Be³⁺ in a spherical cavity with a screening cloud: hypervirial bounds

In atomic units, H = −½∇² − 4/r + 3 − (4/9)r² acts in the 3D continuum region r < 1.5, with ψ = 0 at r = 1.5. The terms after the first two are the potential of a uniform cloud of charge −3 that fills the ball. Use moments of the density to locate E, the second level with ℓ = 0, and its force on the wall at r = R = 1.5, meaning −∂E/∂R at fixed potential. Levels are counted within that sector.

Bounds, including intermediate ones, are rounded outwards (lower ones down, upper ones up). Gaps come from the printed numbers.

With r = 1.5x and e = 4.5E, u = r × (radial function) obeys −u″ + Qu = eu, where Q = −12/x + 27/2 − (9/2)x². Let ∫u² dx = 1 and w = u′(1)². For g(0) = 0, the commutator with g∂ + ∂g gives ⟨Dg⟩ = g(1)w, where Dg = ½g‴ + 2(e − Q)g′ − Q′g. So
  g = x: w = 2e + 12⟨1/x⟩ − 27 + 18⟨x²⟩
  g = x²: w = 4e⟨x⟩ + 36 − 54⟨x⟩ + 27⟨x³⟩
  g = x³: w = 6e⟨x²⟩ + 3 + 60⟨x⟩ − 81⟨x²⟩ + 36⟨x⁴⟩
  g = x⁴: w = 8e⟨x³⟩ + 12⟨x⟩ + 84⟨x²⟩ − 108⟨x³⟩ + 45⟨x⁵⟩
  g = x⁵: w = 10e⟨x⁴⟩ + 30⟨x²⟩ + 108⟨x³⟩ − 135⟨x⁴⟩ + 54⟨x⁶⟩
  g = x⁶: w = 12e⟨x⁵⟩ + 60⟨x³⟩ + 132⟨x⁴⟩ − 162⟨x⁵⟩ + 63⟨x⁷⟩
  g = x⁷: w = 14e⟨x⁶⟩ + 105⟨x⁴⟩ + 156⟨x⁵⟩ − 189⟨x⁶⟩ + 72⟨x⁸⟩
  g = x⁸: w = 16e⟨x⁷⟩ + 168⟨x⁵⟩ + 180⟨x⁶⟩ − 216⟨x⁷⟩ + 81⟨x⁹⟩
If Dg > 0 inside and g(1) ≤ 0, the two sides have opposite signs, so no level has that e. Dg is linear in e, so checking two energies excludes all between. The windows below are placed knowing the levels, from local-energy bounds.

g = x − 42x² + 366x³ − 1411x⁴ + 3050x⁵ − 4011x⁶ + 3210x⁷ − 1443x⁸ + 280x⁹ has g(1) = 0 and
  x·Dg = e(2x − 168x² + 2196x³ − 11288x⁴ + 30500x⁵ − 48132x⁶ + 44940x⁷ − 23088x⁸ + 5040x⁹) + 12 − 441x + 7296x² − 56652x³ + 239994x⁴ − 590976x⁵ + 844623x⁶ − 631170x⁷ + 116115x⁸ + 163080x⁹ − 116883x¹⁰ + 25200x¹¹.
At e = −3 that is 12 − 447x + 7800x² − 63240x³ + 273858x⁴ − 682476x⁵ + 989019x⁶ − 765990x⁷ + 185379x⁸ + 147960x⁹ − 116883x¹⁰ + 25200x¹¹, which stays above 0.13 on 0 < x < 1, coming closest near x = 0.31.
At e = 2 that is 12 − 437x + 6960x² − 52260x³ + 217418x⁴ − 529976x⁵ + 748359x⁶ − 541290x⁷ + 69939x⁸ + 173160x⁹ − 116883x¹⁰ + 25200x¹¹, which stays above 0.8 on 0 < x < 1, coming closest near x = 0.58.
This excludes −3 ≤ e ≤ 2.

g = −6x² + 76x³ − 378x⁴ + 967x⁵ − 1393x⁶ + 1144x⁷ − 501x⁸ + 91x⁹ has g(1) = 0 and
  x·Dg = e(−24x² + 456x³ − 3024x⁴ + 9670x⁵ − 16716x⁶ + 16016x⁷ − 8016x⁸ + 1638x⁹) + 12x + 348x² − 8898x³ + 61518x⁴ − 191565x⁵ + 302952x⁶ − 231246x⁷ + 39021x⁸ + 60255x⁹ − 40581x¹⁰ + 8190x¹¹.
At e = 26 that is 12x − 276x² + 2958x³ − 17106x⁴ + 59855x⁵ − 131664x⁶ + 185170x⁷ − 169395x⁸ + 102843x⁹ − 40581x¹⁰ + 8190x¹¹, which stays above 0.21x on 0 < x < 1, coming closest near x = 0.66.
At e = 31 that is 12x − 396x² + 5238x³ − 32226x⁴ + 108205x⁵ − 215244x⁶ + 265250x⁷ − 209475x⁸ + 111033x⁹ − 40581x¹⁰ + 8190x¹¹, which stays above 1.1x on 0 < x < 1, coming closest near x = 0.08.
This excludes 26 ≤ e ≤ 31.

Local-energy bounds show that the second level is the only one between e = 2 and 26, with the next Δ ≈ 44.5 higher. For each degree of g, linear programs extend chains of excluded windows inwards from those two values until the steps become small, each aimed part of the way to the known level and checked exactly. On what is left, any g with g(1) = 1 puts w between the extremes of Dg.
degree | new windows | e ≥ | e ≤ | gap/Δ | w ≥ | w ≤ | seconds
4 | 0 | 2 | 26 | 0.54 | – | – | 0.06
6 | 0 | 2 | 26 | 0.54 | – | – | 0.07
8 | 4 | 7 | 26 | 0.43 | 29 | 71 | 0.2
10 | 13 | 10.5 | 15.5 | 0.11 | 35 | 48 | 0.5
12 | 34 | 12.2 | 13.5 | 0.029 | 39.6 | 42.6 | 1
14 | 16 | 12.40 | 13.26 | 0.019 | 40.1 | 42.1 | 0.8
16 | 2 | 12.42 | 13.24 | 0.018 | 40.1 | 42.1 | 0.4
The best of these give 2.76 ≤ E ≤ 2.95, and the force w/(2R³) = w/6.75 lies between 5.94 and 6.24.

The eigenfunction has e ≈ 12.82, ⟨1/x⟩ ≈ 3.001, ⟨x⟩ ≈ 0.5552 and ⟨x²⟩ ≈ 0.3580 (uncertified), so the first relation reads w ≈ 25.64 + 36.01 − 27.00 + 6.44 ≈ 41.1.